Extended Bose–Hubbard model on the body-centred cubic lattice at filling 1/3

Each site of the infinite body-centred cubic lattice holds any number of bosons, n = b†b. A site has 8 neighbours.
H = −Σ_⟨ij⟩ K_ij + ½ Σ_⟨ij⟩ n_i n_j + Σ u_i, with K_ij = b_i†b_j + h.c. and u = 6n(n − 1).
Bound e, the lowest energy per site at mean density ⟨n⟩ = 1/3.

Bounds and percentage ranges are rounded outwards (lower ends down, upper ends up). Gaps and other percentages come from the printed numbers.

Anderson's bound writes H as a sum of overlapping cluster Hamiltonians h, each at least its lowest level. A chemical potential handles the density: replacing u by v = u + 8n shifts e by 8/3. Each h conserves N = Σ n, so small N can be diagonalized (levels at or near the minimum are rounded down, to certified floors). For the tail of large N, h is bounded by a sum of one-site floors, since ±K_ij ≤ n_i + n_j, and n_i n_j ≥ 0.
A bond has h = −K₁₂ + ½n₁n₂ + (1/8)(v₁ + v₂). On |1, 1⟩, |2, 0⟩ (symmetrized) it is [5/2, −2; −2, 7/2]. For N = 0…2 the lowest levels are 0, −0.0001, 0.938. For whole n the floor is 0.75n² − 0.75n ≥ 0 on each end, so h ≥ 0 for all N. So e ≥ −8/3 + 4 × (−0.0001) ≥ −2.668.

For the star of bonds around a site, let h be 0.56u + 2.49n at the centre, plus the mean of 0.44u + 2.51n − 4K + 2n n_centre over its 8 neighbours. For N = 0…6 the lowest levels are 0, −0.383, −0.541, −0.5618, −0.476, −0.297, −0.032, and none is below 0.316 from there to N = 14. For whole n the floor is 3.36n² − 4.87n ≥ 0.6n − 2.11 on the centre and 0.33n² − 0.51625n ≥ 0.6n − 0.9125 on each of 8 tips, so h ≥ 0.6N − 9.41, which is at least −0.41 from N = 15 on. The stars add up to H with u replaced by u + 5n, so e ≥ −5/3 − 0.5618 ≥ −2.229.

Trial states bound e from above. The best Gutzwiller product of one-site states that was found has probabilities P(0), P(1), … ≈ 0.687, 0.294, 0.019, <0.001, … with |⟨b⟩| = 0.56. From its unrounded amplitudes, on-site energy 0.243, neighbours' interaction 0.222 and hopping −2.508 give e ≤ −2.043. Products of clusters of 2 sites, holding 1/8 of the bonds, give −2.047. Those of 4 sites, holding 1/4 of the bonds, give −2.051.

In the table, a cluster's bonds first have equal weights within a class, each with its share of its ends. Then each u, n, K_ij and n_i n_j gets its own weight. The chemical potential is optimized for every entry. Sectors up to the listed N are certified one by one, on symmetric states, which hold the lowest level by Perron–Frobenius. Gaps from the reweighted bounds to −2.051 are relative to T = 2.51, the size of the hopping energy in the cluster product.
clusters | sites | N ≤ | states in the largest sector | e ≥ (equal) | e ≥ (reweighted) | gap | seconds
bonds | 2 | 24 | 13 | −2.667 | −2.667 | 25% | 0.09
4-rings | 4, 4 | 5 | 10 | −2.416 | −2.416 | 15% | 0.09
stars | 9 | 15 | 609 | −2.230 | −2.229 | 7.1% | 0.6

For the stars, leaving the weights of n or of u unoptimized gives −2.229 or −2.230. With all weights free, also making equivalent sites agree on every P(n) up to n = 4 adds nothing visible. At the reweighted optimum (−2.229) the 9-site cluster has N = 3, and P(n) ≈ 0.681, 0.304, 0.015, <0.001, … on a site of degree 8, against 0.686, 0.295, 0.019, <0.001, … in the cluster product. Thus −2.229 ≤ e ≤ −2.051, and the Gutzwiller bound is too high by 0.31% to 7.5% of T.

With the hopping scaled by s, using reweighted stars:
s | e ≥ | Gutzwiller e ≤ | its largest |⟨b⟩|
1/4 | −0.376 | −0.267 | 0.51
1/2 | −0.971 | −0.825 | 0.54
3/4 | −1.592 | −1.423 | 0.55
5/4 | −2.874 | −2.675 | 0.56
3/2 | −3.524 | −3.316 | 0.57
2 | −4.835 | −4.612 | 0.57
As e is concave in s, the true hopping energy at s = 1 is at least (−4.835 + 2.051)/1 = −2.784 and at most (−2.051 + 0.376)/0.75 < −2.233.